Moment hierarchy for the spin-1/2 Heisenberg model on the tetragonal lattice, J = (1, 0.3)

Spins 1/2 sit on the infinite tetragonal lattice (square layers in a simple stack). Its 3D cell has one site (A), and A(1,0,0) is A shifted by (1,0,0) cells. Each cell's three bonds form two symmetry classes:
class 1, J₁ = 1: A–A(1,0,0), A–A(0,1,0) (in a layer, making sheets)
class 2, J₂ = 0.3: A–A(0,0,1) (between layers, making chains)
H = Σ J Sᵢ·Sⱼ counts each bond once, with ħ = 1. Bound the ground-state energy per site, e.

Bounds and proved ranges are rounded outwards (lower ends down, upper ends up), and a tiny safety margin can shift even round values. Gaps and percentages come from the printed numbers.

Let c₁, c₂ be the means of ⟨S·S⟩ over each class. Then e = 2c₁ + 0.3 c₂. Squares give a first bound. Their four-spin terms cancel by S×S = iS, and an unbonded pair is given its extreme S·S.
Let S be A's spin, and L₁ the sum over A(1,0,0), A(−1,0,0), A(0,1,0), A(0,−1,0) and L₂ the sum over A(0,0,1), A(0,0,−1). For U = −3.2 S − 0.5 L₁ − 0.1 L₂ + iS×(L₁ + 0.3 L₂) and V = 1.6 + S·(L₁ + 0.3 L₂),
  0 ≤ U†·U + V² = 10.24 + 10.8 S·L₁ + 3.37 S·L₂ + L₁² + 0.55 L₁·L₂ + 0.0775 L₂².
On average S·L₁ = 4c₁, S·L₂ = 2c₂, L₁² ≤ 6, L₁·L₂ ≤ 2 and L₂² ≤ 2, so 43.2 c₁ + 6.74 c₂ ≥ −17.495.
Multiplying by 0.0463 gives e ≥ −0.81002 + R, with the remainder R = −0.00016 c₁ − 0.01207 c₂ (rounded away from zero). Since c₁ ≤ 1/4 and c₂ ≤ 1/4, R ≥ −0.00306. So e ≥ −0.8131.

Any state bounds e from above. These repeat a unit along the given cell vectors, perhaps with commuting or disjoint gates on top, so that interval arithmetic can evaluate them on the infinite lattice.
optimized unit | repeated by | e ≤
two unentangled spins | (1,1,0) (1,0,1) (0,1,1) | −0.575 + 10⁻⁶
two spins with 6 commuting gates exp(−iθSᶻSᶻ), one a bond, in local axes | (1,1,0) (1,0,1) (0,1,1) | −0.7012
one 16-site cluster | (2,−1,−1) (1,2,1) (0,2,−2) | −0.6736
one 14-site cluster joined by two 4-site and one 3-site gate | (2,−1,1) (1,2,−1) (1,−1,−2) | −0.7067

The matrix ⟨P†Q⟩ over any list of operators is positive semidefinite in every state. A ground state averaged over symmetries keeps its energy, so entries can be equated under translations and 16 point operations, and many vanish or coincide by spin symmetries and time reversal. Optimizing over the remaining entries, or moments, is a semidefinite program, whose dual certificate is verified in interval arithmetic. The list is centred on A, with 1 included, and reach is the sum of an operator's sites' distances from the centre, in bonds. For example, with A, A(1,0,0), A(0,0,1) as sites 0 to 2, the matrix's real part, summed over components, includes
P \ Q | S₀ | S₁ | S₂ | iS₀×S₁ | iS₀×S₂
S₀ | 3/4 | c₁ | c₂ | −c₁ | −c₂
S₁ | c₁ | 3/4 | ⟨S₁·S₂⟩ | c₁ | 0
S₂ | c₂ | ⟨S₁·S₂⟩ | 3/4 | 0 | c₂
iS₀×S₁ | −c₁ | c₁ | 0 | 3/8 − (1/2)c₁ | (1/2)⟨S₁·S₂⟩
iS₀×S₂ | −c₂ | 0 | c₂ | (1/2)⟨S₁·S₂⟩ | 3/8 − (1/2)c₂

rung | operators added (how many) | moments | e ≥ | relative gap to −0.7067 | uncertified c₁, c₂ | seconds
1 | Sᵢ to reach 1 (7) | 6 | −1.7251 | 144% | −0.75, −0.75 | <0.1
2 | Sᵢ to reach 3 (63) | 49 | −1.7251 | 144% | −0.75, −0.75 | <0.1
3 | Sᵢ·Sⱼ on bonds to reach 5 (114) | 181 | −1.1023 | 56% | −0.49, −0.42 | 0.3
4 | Sᵢ×Sⱼ on bonds to reach 5 (114) | 441 | −0.7597 | 7.5% | −0.35, −0.22 | 0.9
5 | rank-2 SᵢSⱼ on bonds to reach 5 (114) | 441 | −0.7597 | 7.5% | −0.35, −0.22 | 1
6 | products of spins two steps apart to reach 2 (99) | 956 | −0.7450 | 5.4% | −0.34, −0.21 | 3
7 | three-spin products to reach 2 (60) | 1014 | −0.7440 | 5.3% | −0.34, −0.21 | 3
8 | Sᵢ to reach 4 (129); Sᵢ·Sⱼ on bonds to reach 7 (264); rank-2 SᵢSⱼ on bonds to reach 7 (264); three-spin products to reach 4 (228) | 3020 | −0.7387 | 4.5% | −0.34, −0.20 | 25
Rank 2 is the symmetric traceless part of the tensor product, and pairs two steps apart get all three products. Three-spin products live on connected triples, as Sᵢ(Sⱼ·Sₖ) and Sᵢ·(Sⱼ×Sₖ). The levels of a three-arm star require c₁ + 2c₂ ≥ −1.25, but rungs 1, 2 and 3 have −2.25, −2.25 and −1.33. Rung 4 has −0.79. Here and below, a list inherits the bound of any list that it contains, where that is higher than its own solve gave.

Starting from rung 7's −0.7440, each group of operators is either dropped or extended by one shell, and the extensions' gains were used to choose rung 8:
operators | e ≥ if dropped | next reach (how many) | moments | e ≥ if extended
Sᵢ | −0.7636 | 4 (129) | 1310 | −0.7415
Sᵢ·Sⱼ on bonds | −0.7442 | 7 (264) | 1356 | −0.7440
Sᵢ×Sⱼ on bonds | −0.7586 | 7 (264) | 1684 | −0.7398
rank-2 SᵢSⱼ on bonds | −0.7440 | 7 (264) | 2026 | −0.7440
products of spins two steps apart | −0.7501 | 4 (513) | 2460 | −0.7423
three-spin products | −0.7450 | 3 (180) | 1180 | −0.7410
Dropping Sᵢ costs most, 0.0196 or 53% of that rung's gap. Of the extensions that were run, that of Sᵢ×Sⱼ on bonds gains most, 0.0042 or 11% of that rung's gap. Adding Sᵢ·Sⱼ on bonds gained 0.6228 at first, but only 0.0002 of that is lost by dropping them now.

Rung 8 raises the −0.8131 worked out above to −0.7387, with a separate certificate that isn't printed. So −0.7387 ≤ e ≤ −0.7067, which is 0.1317 to 0.1637 below the unentangled state's −0.575. Quantum Monte Carlo on 1000 sites at temperature 1/40 gives an uncertified −0.7204 ± 0.0001, 57% of the way from the lower bound to the upper. Minimizing and maximizing a mean under rung 7 and e ≤ −0.7067 bounds it too.
symmetry-averaged mean | rung 8, uncertified | best trial state | proved range
c₁ | −0.339 | −0.326 | −0.351 to −0.305
c₂ | −0.205 | −0.180 | −0.319 to −0.017
S·S on A–A(1,1,0) (2 steps) | 0.216 | not run | 0.150 to 0.246
S·S on A–A(1,0,1) (2 steps) | 0.179 | not run | 0.007 to 0.239
S·S on A–A(1,1,1) (3 steps) | −0.180 | not run | −0.270 to 0.008
S·S on A–A(2,1,0) (3 steps) | −0.197 | not run | −0.277 to −0.065
S·S on A–A(2,1,1) (4 steps) | 0.177 | not run | not run

At other values of J₂, rung 7 and a state with commuting gates, its repeating unit and angles chosen afresh for each row, give these bounds, beside the rung's uncertified means:
J₂ | e ≥ | e ≤ | relative gap | c₁ | c₂ | S·S on A–A(1,1,0)
−0.3 | −0.7397 | −0.6972 | 6.1% | −0.34 | 0.17 | 0.22
−0.1 | −0.7091 | −0.6583 | 7.7% | −0.35 | 0.12 | 0.21
0.1 | −0.7094 | −0.6587 | 7.7% | −0.35 | −0.13 | 0.21
0.5 | −0.7896 | −0.7485 | 5.5% | −0.33 | −0.25 | 0.22
0.7 | −0.8420 | −0.8001 | 5.2% | −0.32 | −0.28 | 0.22
1.1 | −0.9616 | −0.9147 | 5.1% | −0.31 | −0.32 | 0.21